A lower bound worked in full for H₂CNS with N–S at 1.9 Å, (3e, 3o)

The model geometry is planar Cs, with these bond lengths in Å: C–N 1.27; N–S 1.58; C–H1 1.09; C–H2 1.10. Angles: S–N–C 146°, H1–C–N 119°, H2–C–N 122°. Dihedral: H1–C–N–S 180°. From there N–S is set to 1.9 Å, the pieces moving rigidly. H is the Coulomb Hamiltonian of 3 electrons in the 3 natural orbitals of a ²A′ CASSCF/cc-pVDZ solution, with 14 inner orbitals (11 a′, 3 a″) kept full.

Orbitals (Cs labels; main atomic weights):
1 (a′): σ(N–S); N 2p 50%, S 3p 43%
2 (a′): S 3p
3 (a′): σ*(N–S); S 3p 52%, N 2p 29%

With E_pq = Σ_σ a†_pσ a_qσ, and leaving out the constant energy of the nuclei and inner orbitals, H = Σ h_pq E_pq + ½ Σ (pq|rs)(E_pq E_rs − δ_qr E_ps). The integrals below, rounded to whole millihartrees (mEh), define this finite model, whose lower bounds say nothing about the continuum. Those not related to them by permutation symmetry are zero.
h₁₁ = −1358, h₂₂ = −1094, h₃₃ = −988, h₁₂ = −1, h₁₃ = −29, h₂₃ = −7
(11|11) = 499, (22|22) = 444, (33|33) = 532, (11|22) = 354, (11|33) = 500, (22|33) = 381
(12|12) = 27, (13|13) = 152, (23|23) = 24
(11|12) = 22, (11|13) = 79, (11|23) = 24, (12|13) = 42, (12|22) = −25, (12|23) = 1, (12|33) = 21, (13|22) = −52, (13|23) = 27, (13|33) = 69, (22|23) = −17, (23|33) = 15

Enclose its lowest doublet energy E by a trial state and a certificate short enough to check.

Energy bounds are rounded outwards (lower ones down, upper ones up), and floors on eigenvalues and the certificate's constant are rounded down. Gaps come from the printed energies.

The determinant Φ with occupations |210⟩ has E₀ = 2h₁₁ + h₂₂ + (11|11) + 2(11|22) − (12|12) = −2630. These orthogonal functions have its spin:
E₃₁²Φ/2, with coupling to Φ (13|13) = 152, lies −2h₁₁ + 2h₃₃ − (11|11) + (33|33) − 2(11|22) + 2(22|33) + (12|12) − (23|23) = 830 above it
E₂₁E₃₁Φ, with coupling to Φ (12|13) = 42, lies −2h₁₁ + h₂₂ + h₃₃ − (11|11) + (22|22) − 2(11|22) + 2(22|33) + (12|12) − (23|23) = 636 above it
E₃₁E₃₂Φ, with coupling to Φ (13|23) = 27
On Φ and these, H − E₀ has the lower triangle [0; 152, 830; 42, −9, 636; 27, −14, −1, 676]. The coefficients 1, −0.18, −0.07, −0.04 give E ≤ −2630 − 32.104/1.0389 ≤ −2660.90. Full CI, which is numerically exact, gives E ≤ −2660.999, so the correlation energy E₀ − E is 30.999 mEh.

On 3 electrons, H is a sum over pairs of K = (h + h′)/2 + v, where h and h′ act on the pair's two electrons and v is their repulsion. A doublet has on average 1.5 singlet and 1.5 triplet pairs. Each costs at least K's lowest eigenvalue for its spin (the D condition). The normalized pair 11 has 2×(−1358)/2 + 499 = −859.0, and 12 has (−1358 − 1094)/2 + 354 ± 27. Here are K's blocks, as rounded lower triangles, each with a floor on its eigenvalues that was proved by exact elimination.
Singlet 11, 12, 13, 22, 23, 33: [−859.0; 30.4, −845.0; 91.2, 62.5, −521.0; 27.0, −36.1, 1.4, −650.0; 59.4, −65.5, 47.5, −29.0, −636.0; 152.0, 38.2, 77.1, 24.0, 16.3, −456.0] ≥ −938.1
Triplet 12, 13, 23: [−899.0; −21.5, −825.0; 67.5, −6.5, −684.0] ≥ −922.2
So E ≥ −1.5×938.1 − 1.5×922.2 ≥ −2790.5, a gap of 418% of the correlation energy.

Holes give the Q condition. The full shell has the Fock elements F₁₁ = −1358 + 499 + 2×354 − 27 + 2×500 − 152 = 670, F₂₂ = −1094 + 444 + 2×354 − 27 + 2×381 − 24 = 769, F₃₃ = −988 + 532 + 2×500 − 152 + 2×381 − 24 = 1130, F₁₂ = 11, F₁₃ = 14 and F₂₃ = −3, and the energy tr(h + F) = −871. Its 3 holes have −F for h and the same repulsion, and form 1.5 singlet and 1.5 triplet pairs.
Singlet 11, 12, 13, 22, 23, 33: [−171.0; 23.3, −338.5; 101.8, 67.5, −248.0; 27.0, −43.1, 1.4, −325.0; 59.4, −58.0, 42.5, −21.9, −544.5; 152.0, 38.2, 87.7, 24.0, 23.3, −598.0] ≥ −656.9
Triplet 12, 13, 23: [−392.5; −16.5, −552.0; 60.0, −11.5, −592.5] ≥ −610.0
So E ≥ −871 − 1.5×656.9 − 1.5×610.0 ≥ −2771.4, a gap of 356%.

Subtracting squares first does better. Let γ_pq = ⟨E_pq⟩ and Γ_pq,rs = Σ_στ ⟨a†_pσ a†_qτ a_sτ a_rσ⟩ = Γ_qp,sr = Γ_rs,pq in a real state, so that ⟨H⟩ = Σ h_pq γ_pq + ½ Σ (pr|qs) Γ_pq,rs. ‖B‖² is ⟨B†B⟩ summed over any spin components, P†_pq = a†_p↑a†_q↓ + a†_q↑a†_p↓ (one term if p = q), and σ_pq = a†_p σ a_q with Pauli's matrices.
s₁ = ‖P†₁₁ + 0.67P†₁₃ + 0.41P†₁₂ + 0.21P†₃₃‖² = 2.2781 − 1.617γ₁₁ − 0.1681γ₂₂ − 0.493γ₃₃ − 0.82γ₁₂ − 1.6214γ₁₃ − 0.5494γ₂₃ + 0.5Γ₁₁,₁₁ + 0.1681Γ₁₂,₁₂ + 0.1681Γ₁₂,₂₁ + 0.4489Γ₁₃,₁₃ + 0.4489Γ₁₃,₃₁ + 0.02205Γ₃₃,₃₃ + 0.82Γ₁₁,₁₂ + 1.34Γ₁₁,₁₃ + 0.21Γ₁₁,₃₃ + 0.5494Γ₁₂,₁₃ + 0.5494Γ₁₂,₃₁ + 0.1722Γ₁₂,₃₃ + 0.2814Γ₁₃,₃₃
s₂ = ‖σ₁₁ − 0.19σ₁₃ + 0.05σ₂₁ + 0.04σ₃₁‖² = 3.0123γ₁₁ + 0.1083γ₃₃ − 1.14γ₁₃ − 3Γ₁₁,₁₁ − 0.005Γ₁₂,₁₂ − 0.0025Γ₁₂,₂₁ − 0.0754Γ₁₃,₁₃ − 0.0377Γ₁₃,₃₁ − 0.3Γ₁₁,₁₂ + 0.9Γ₁₁,₁₃ + 0.057Γ₁₁,₂₃ + 0.0456Γ₁₁,₃₃ − 0.008Γ₁₂,₁₃ − 0.004Γ₁₂,₃₁
s₃ = ‖P†₁₁ + 0.18P†₃₃ + 0.08P†₂₃ + 0.05P†₂₂‖² = 1.0477 − γ₁₁ − 0.0089γ₂₂ − 0.0388γ₃₃ − 0.0368γ₂₃ + 0.5Γ₁₁,₁₁ + 0.00125Γ₂₂,₂₂ + 0.0064Γ₂₃,₂₃ + 0.0064Γ₂₃,₃₂ + 0.0162Γ₃₃,₃₃ + 0.05Γ₁₁,₂₂ + 0.16Γ₁₁,₂₃ + 0.18Γ₁₁,₃₃ + 0.008Γ₂₂,₂₃ + 0.009Γ₂₂,₃₃ + 0.0288Γ₂₃,₃₃

In ⟨H⟩ − 129.4s₁ − 52.3s₂ − 440.6s₃, these coefficients change:
constant: −2.2781×129.4 − 1.0477×440.6 ≥ −756.41
γ₁₁: −1358 + 1.617×129.4 − 3.0123×52.3 + 440.6 ≈ −865.7
γ₂₂: −1094 + 0.1681×129.4 + 0.0089×440.6 ≈ −1068.33
γ₃₃: −988 + 0.493×129.4 − 0.1083×52.3 + 0.0388×440.6 ≈ −912.77
γ₁₂: −2 + 0.82×129.4 ≈ 104.11
γ₁₃: −58 + 1.6214×129.4 + 1.14×52.3 ≈ 211.43
γ₂₃: −14 + 0.5494×129.4 + 0.0368×440.6 ≈ 73.31
Γ₁₁,₁₁: 249.5 − 0.5×129.4 + 3×52.3 − 0.5×440.6 = 121.4
Γ₁₂,₁₂: 354 − 0.1681×129.4 + 0.005×52.3 ≈ 332.51
Γ₁₂,₂₁: 27 − 0.1681×129.4 + 0.0025×52.3 ≈ 5.38
Γ₁₃,₁₃: 500 − 0.4489×129.4 + 0.0754×52.3 ≈ 445.86
Γ₁₃,₃₁: 152 − 0.4489×129.4 + 0.0377×52.3 ≈ 95.88
Γ₂₂,₂₂: 222 − 0.00125×440.6 ≈ 221.45
Γ₂₃,₂₃: 381 − 0.0064×440.6 ≈ 378.18
Γ₂₃,₃₂: 24 − 0.0064×440.6 ≈ 21.18
Γ₃₃,₃₃: 266 − 0.02205×129.4 − 0.0162×440.6 ≈ 256.01
Γ₁₁,₁₂: 44 − 0.82×129.4 + 0.3×52.3 ≈ −46.42
Γ₁₁,₁₃: 158 − 1.34×129.4 − 0.9×52.3 ≈ −62.47
Γ₁₁,₂₂: 27 − 0.05×440.6 = 4.97
Γ₁₁,₂₃: 84 − 0.057×52.3 − 0.16×440.6 ≈ 10.52
Γ₁₁,₃₃: 152 − 0.21×129.4 − 0.0456×52.3 − 0.18×440.6 ≈ 43.13
Γ₁₂,₁₃: 48 − 0.5494×129.4 + 0.008×52.3 ≈ −22.67
Γ₁₂,₃₁: 84 − 0.5494×129.4 + 0.004×52.3 ≈ 13.12
Γ₁₂,₃₃: 54 − 0.1722×129.4 ≈ 31.72
Γ₁₃,₃₃: 138 − 0.2814×129.4 ≈ 101.59
Γ₂₂,₂₃: −34 − 0.008×440.6 ≈ −37.52
Γ₂₂,₃₃: 24 − 0.009×440.6 ≈ 20.03
Γ₂₃,₃₃: 30 − 0.0288×440.6 ≈ 17.31
Sharing each, unrounded, among its equal moments gives new integrals, and a new K.
Singlet 11, 12, 13, 22, 23, 33: [−622.90; 3.99, −629.13; 30.58, 13.55, −347.50; 4.97, 1.45, 1.41, −625.43; 7.44, 1.86, 74.03, −0.62, −591.19; 43.13, 22.43, 146.58, 20.03, 38.16, −400.76] ≥ −631.56
Triplet 12, 13, 23: [−639.88; 0.43, −539.27; 0.14, 20.03, −633.55] ≥ −639.89
So E ≥ −756.41 − 1.5×631.56 − 1.5×639.89 ≥ −2663.59, a gap of 8.4%, and with the short trial state −2663.59 ≤ E ≤ −2660.90.

What each square buys, with the weights optimized afresh each time:
square | E ≥ with those up to it | E ≥ with all but it
s₁ | −2716.8 | −2778.8
s₂ | −2697.4 | −2716.8
s₃ | −2663.6 | −2697.4

A semidefinite program over all squares of aa, a†a† and a†a (DQG) certifies −2661.262 (a gap of 0.85%, in 0.02 s). Adding T1 and T2′, the sums of two squares of cubic operators whose three-electron terms cancel, gives −2661.000 (exact but for rounding).